8 to 58 fermions held together by gravity

N identical fermions move in the three-dimensional continuum at zero total momentum, with H = Σpᵢ²/2m + Σv(rᵢⱼ) over all pairs and v(r) = −1/r. Units are ħ = m = 1. They have four spin states. Bound the bottom E of the spectrum when these hold 3 + 3 + 1 + 1, 4 + 4 + 2 + 1, 7 + 7 + 5 + 5 or 20 + 20 + 14 + 4 particles.

Bounds are rounded outwards (lower ones down, upper ones up), with each boson energy in the summary rounded up. Gaps come from the printed numbers.

Pairs. At zero total momentum H is the sum over pairs of ap² + v with a = 2/N (Hall–Post), so an even pair is above that operator's lowest even level, and an odd pair above its lowest odd one (0 if there is none). Even pairs outnumber odd ones by at most Σ(column − row) over the Young diagram whose columns are the spin populations.
Stars. H is also half the sum, over each choice of a central particle, of the others moving independently around it in ap² + v with a = 1/(N − 1) (Lévy-Leblond). They must fill its levels by Pauli's rule. Let Fₙ be the sum of the lowest n states; labels such as 1p count the levels within a partial wave. A spin state with n particles then contributes [(N − n)Fₙ + nFₙ₋₁]/2.
Upper bounds come from determinants of oscillator orbitals, the lowest being exp(−r²/2s), filled in the order x, y, z, xx, xy, xz, yy, …. With Q quanta, their internal kinetic energy is (Q + (3/2)(N − 1))/2s, and their potential energy is a sum of Talmi integrals Iₖ, the means of v in the densities r²ᵏ exp(−r²/2s). As v is concave in r², any tangent α + λr² lies above it, and that solvable problem bounds E from the same side (envelope theory).

N = 3 + 3 + 1 + 1. At a = 1/4 the even and odd levels are −1 and −1/4. The diagram gives 2, so at least 13 of the 28 pairs are odd, and E ≥ 15 × (−1) + 13 × (−1/4) ≥ −18.25. At a = 1/7 the lowest states are at or above −7/4 (1s) and −7/16 (2s, 1p ×3), so E ≥ 5 F₃ + 3 F₂ + 7 F₁ = 5 × (−21/8) + 3 × (−35/16) + 7 × (−7/4) ≥ −31.94. The determinant has Q = 4 and ⟨H⟩ = 7.25/s + 14I₀ + 12I₁ + 2I₂. At s = 0.621, I₀, I₁, … ≈ −1.012, −0.6750, −0.5400, so ⟨H⟩ ≈ 11.67 − 23.35 and E ≤ −11.68. The tangent at r = 2.14 has α ≈ −0.7009 and λ ≈ 0.05102, so E ≤ 28α + 14.5√(16λ) ≤ −6.52.

N = 4 + 4 + 2 + 1. At a = 2/11 the even and odd levels are −11/8 and −11/32. The diagram gives −2, so on average at least 28.5 of the 55 pairs are odd, and E ≥ 26.5 × (−11/8) + 28.5 × (−11/32) ≥ −46.24. At a = 1/10 the lowest states are at or above −5/2 (1s) and −5/8 (2s, 1p ×3), so E ≥ 7 F₄ + 4 F₃ + 4.5 F₂ + 6 F₁ = 7 × (−35/8) + 4 × (−15/4) + 4.5 × (−25/8) + 6 × (−5/2) ≥ −74.69. The determinant has Q = 7 and ⟨H⟩ = 11/s + (91/4)I₀ + 26I₁ + (25/4)I₂. At s = 0.403, I₀, I₁, … ≈ −1.257, −0.8379, −0.6703, so ⟨H⟩ ≈ 27.30 − 54.57 and E ≤ −27.27. The tangent at r = 1.76 has α ≈ −0.8523 and λ ≈ 0.09171, so E ≤ 55α + 22√(22λ) ≤ −15.62.

N = 7 + 7 + 5 + 5. At a = 1/12 the even and odd levels are −3 and −3/4. The diagram gives −30, so at least 153 of the 276 pairs are odd, and E ≥ 123 × (−3) + 153 × (−3/4) ≥ −483.8. At a = 1/23 the lowest states are at or above −23/4 (1s), −23/16 (2s, 1p ×3) and −23/36 (3s, 2p ×3), so E ≥ 17 F₇ + 7 F₆ + 19 F₅ + 5 F₄ = 17 × (−115/9) + 7 × (−437/36) + 19 × (−23/2) + 5 × (−161/16) ≥ −571.1. The determinant has Q = 28 and ⟨H⟩ = 31.25/s + (2631/32)I₀ + (939/8)I₁ + (441/16)I₂ + (255/8)I₃ + (543/32)I₄. At s = 0.159, I₀, I₁, … ≈ −2.001, −1.334, −1.067, −0.9147, −0.8131, so ⟨H⟩ ≈ 196.54 − 393.46 and E ≤ −196.9. The tangent at r = 1.23 has α ≈ −1.2195 and λ ≈ 0.26869, so E ≤ 276α + 62.5√(48λ) ≤ −112.1.

N = 20 + 20 + 14 + 4. At a = 1/29 the even and odd levels are −29/4 and −29/16. The diagram gives −417, so at least 1035 of the 1653 pairs are odd, and E ≥ 618 × (−29/4) + 1035 × (−29/16) ≥ −6357. At a = 1/57 the lowest states are at or above −57/4 (1s), −57/16 (2s, 1p ×3), −19/12 (3s, 2p ×3, 1d ×5) and −57/64 (4s, 3p ×3, 2d ×5), so E ≥ 38 F₂₀ + 20 F₁₉ + 22 F₁₄ + 7 F₁₃ + 27 F₄ + 2 F₃ = 38 × (−1539/32) + 20 × (−3021/64) + 22 × (−171/4) + 7 × (−247/6) + 27 × (−399/16) + 2 × (−171/8) ≥ −4717. The determinant has Q = 120 and ⟨H⟩ ≈ 102.75/s − 809.2/√s. At s = 0.0645, ⟨H⟩ ≈ 1593 − 3186 and E ≤ −1593. The tangent at r = 0.896 has α ≈ −1.67411 and λ ≈ 0.695098, so E ≤ 1653α + 205.5√(116λ) ≤ −922.

Summary. The first bound puts every pair in the even level. The gap is between the best lower bound and the upper one, relative to the size of the lower bound.
N | no Pauli rule | parity | stars | upper bound | gap
3 + 3 + 1 + 1 | −28.00 | −18.25 | −31.94 | −11.68 | 36% (parity)
4 + 4 + 2 + 1 | −75.63 | −46.24 | −74.69 | −27.27 | 41% (parity)
7 + 7 + 5 + 5 | −828.0 | −483.8 | −571.1 | −196.9 | 59% (parity)
20 + 20 + 14 + 4 | −11985 | −6357 | −4717 | −1593 | 66% (stars)
Subtracting the energy of a Gaussian state of as many bosons proves that antisymmetry costs at least −18.25 + 23.76 = 5.51 for N = 8, −46.24 + 64.19 = 17.95 for N = 11, −483.8 + 702.8 = 219.0 for N = 24 and −4717 + 10172 = 5455 for N = 58.